Counting the bound states of the well 1/(r(1 + r²))

In the continuum in three dimensions, H = −∇² + V(r) (ħ = 1, mass ½), with V(r) = −200/(r(1 + r²)). For E = 0, −100 and −400, limit the number N(ℓ) of levels below E with angular momentum ℓ, and the total Σ(2ℓ + 1)N(ℓ).

Limits and their constants are rounded outwards to the digits shown (lower ones down, upper ones up), before being turned into whole counts; bounds on q may have an extra margin. The tables' limits come from the printed numbers.

In t = ln r, N(ℓ) counts the levels of −d²/dt² − q below −λ², where λ = ℓ + ½ and q = r²(E − V). At E = 0, q = 200r/(1 + r²), which peaks at r ≈ 1.0. As q ≤ 100.01 ≤ 10.5², only ℓ ≤ 9 can count (Hardy). Each nodal interval needs its own share of ∫q₊^p dt, where q₊ = max(q, 0) (Bargmann for p = 1, otherwise Glaser–Martin–Grosse–Thirring):
∫q₊ dt = 100π ≈ 314.16, times 1/2, gives N ≤ 157.1/λ
∫q₊² dt = 20000, times 3/16, gives N ≤ 3750/λ³
∫q₊⁴ dt = 400000000/3 ≈ 1.3333×10⁸, times 945/8192, gives N ≤ 15390000/λ⁷
∫√q₊ dt ≈ 52.441, times 2/π, gives N ≤ 33.39, as V is monotonic (Calogero–Cohn)
Solvable wells in t, with y ∝ r^b, give both limits. Pöschl and Teller's c + Ay/(1 + y)² has ⌈(√(A + b²/4) − 2√(λ² − c))/b − ½⌉ levels. A negative count means none. Interval arithmetic proves:
(a) Aimed at ℓ = 0, y = r^(5/4) allows q ≥ 368y/(1 + y)², so N ≥ ⌈14.854 − 8λ/5⌉.
(b) Aimed at ℓ = 6, y = r^(3/2) allows q ≤ 12.38 + 352y/(1 + y)², so N ≤ ⌈12.018 − 4√(λ² − 12.38)/3⌉ for λ² > 12.38.
(c) Aimed at ℓ = 0, y = r allows q ≤ 0.01 + 400y/(1 + y)², so N ≤ ⌈19.507 − 2√(λ² − 0.01)⌉.
The table has the three integral limits that depend on λ, which are to be rounded down, and the lettered ones, which are to be rounded up. Then come the range that all the limits prove, Calogero and Cohn's included, and the true N from a validated node count.
ℓ | p=1 | p=2 | p=4 | (a) | (b) | (c) | proved | N
0 | 314.2 | 30000 | 1970000000 | 14.05 | none | 18.53 | 15–19 | 16
1 | 104.8 | 1120 | 901000 | 12.45 | none | 16.52 | 13–17 | 14
2 | 62.9 | 240 | 25300 | 10.85 | none | 14.52 | 11–15 | 12
3 | 44.9 | 87.5 | 2400 | 9.25 | none | 12.51 | 10–13 | 10
4 | 34.92 | 41.2 | 412 | 7.65 | 8.28 | 10.51 | 8–9 | 8
5 | 28.6 | 22.6 | 102 | 6.05 | 6.39 | 8.51 | 7 | 7
6 | 24.2 | 13.7 | 31.4 | 4.45 | 4.74 | 6.51 | 5 | 5
7 | 20.95 | 8.89 | 11.6 | 2.85 | 3.19 | 4.51 | 3–4 | 4
8 | 18.5 | 6.11 | 4.81 | 1.25 | 1.71 | 2.51 | 2 | 2
9 | 16.6 | 4.38 | 2.21 | −0.35 | 0.26 | 0.51 | 0–1 | 1
The total, 515, is bracketed by 15 + 39 + 55 + 70 + 72 + 77 + 65 + 45 + 34 = 472 and 19 + 51 + 75 + 91 + 81 + 77 + 65 + 60 + 34 + 19 = 572. For ℓ ≤ 9, Bargmann alone allows 3080, and all the integrals 1462.

At E = −100, q = 100r(2/(1 + r²) − r), which peaks at r ≈ 0.49 and vanishes at 1.00. As q ≤ 55.02 ≤ 7.5², only ℓ ≤ 6 can count. The integrals are about 107.08, 3915.9, 8120800 and 22.800, so N ≤ 53.54/λ, 734.3/λ³, 936800/λ⁷ and 14.52.
Morse's c + A(2y − y²) has ⌈(√A − √(λ² − c))/|b| − ½⌉ levels.
(a) Aimed at ℓ = 0, y = r/0.49 allows q ≥ −0.04 + 50(2y − y²), so N ≥ ⌈6.571 − √(λ² + 0.04)⌉.
(b) Aimed at ℓ = 4, y = (r/0.41)^(5/2) allows q ≤ 14.15 + 192y/(1 + y)², so N ≤ ⌈5.066 − 4√(λ² − 14.15)/5⌉ for λ² > 14.15.
(c) Aimed at ℓ = 0, y = (r/0.49)^(3/4) allows q ≤ 0.02 + 55(2y − y²), so N ≤ ⌈9.389 − 4√(λ² − 0.02)/3⌉.
ℓ | p=1 | p=2 | p=4 | (a) | (b) | (c) | proved | N
0 | 107.1 | 5880 | 120000000 | 6.03 | none | 8.75 | 7–9 | 7
1 | 35.7 | 218 | 54900 | 5.05 | none | 7.40 | 6–8 | 6
2 | 21.5 | 46.996 | 1540 | 4.06 | none | 6.07 | 5–7 | 5
3 | 15.3 | 17.2 | 146 | 3.06 | none | 4.73 | 4–5 | 4
4 | 11.9 | 8.06 | 25.1 | 2.06 | 3.10 | 3.40 | 3–4 | 3
5 | 9.74 | 4.42 | 6.16 | 1.06 | 1.86 | 2.06 | 2 | 2
6 | 8.24 | 2.68 | 1.92 | 0.06 | 0.83 | 0.73 | 1 | 1
The total, 140, is bracketed by 7 + 18 + 25 + 28 + 27 + 22 + 13 = 140 and 9 + 24 + 35 + 35 + 36 + 22 + 13 = 174.

At E = −400, q = 200r/(1 + r²) − 400r², which peaks at r ≈ 0.22 and vanishes at 0.424. As q ≤ 22.62 ≤ 5.5², only ℓ ≤ 4 can count. The integrals are about 44.249, 664.14, 232180 and 14.697, so N ≤ 22.13/λ, 124.6/λ³, 26790/λ⁷ and 9.36.
(a) Aimed at ℓ = 3, y = r/0.22 allows q ≥ −4.45 + 27(2y − y²), so N ≥ ⌈4.696 − √(λ² + 4.45)⌉.
(b) Aimed at ℓ = 0, y = r/0.2 allows q ≥ −0.01 + 20(2y − y²), so N ≥ ⌈3.972 − √(λ² + 0.01)⌉.
(c) Aimed at ℓ = 3, y = r/0.24 allows q ≤ 0.65 + 23(2y − y²), so N ≤ ⌈4.296 − √(λ² − 0.65)⌉ for λ² > 0.65.
(d) Aimed at ℓ = 0, y = r/0.25 allows q ≤ 25(2y − y²), so N ≤ ⌈4.500 − λ⌉.
ℓ | p=1 | p=2 | p=4 | (a) | (b) | (c) | (d) | proved | N
0 | 44.3 | 997 | 3430000 | 2.52 | 3.46 | none | 4.00 | 4 | 4
1 | 14.8 | 36.92 | 1570 | 2.10 | 2.46 | 3.04 | 3.00 | 3 | 3
2 | 8.86 | 7.98 | 43.9 | 1.42 | 1.47 | 1.93 | 2.00 | 2 | 2
3 | 6.33 | 2.91 | 4.17 | 0.60 | 0.47 | 0.90 | 1.00 | 1 | 1
4 | 4.92 | 1.37 | 0.72 | −0.28 | −0.53 | −0.13 | 0.00 | 0 | 0
The total is exactly 4 + 9 + 10 + 7 = 30.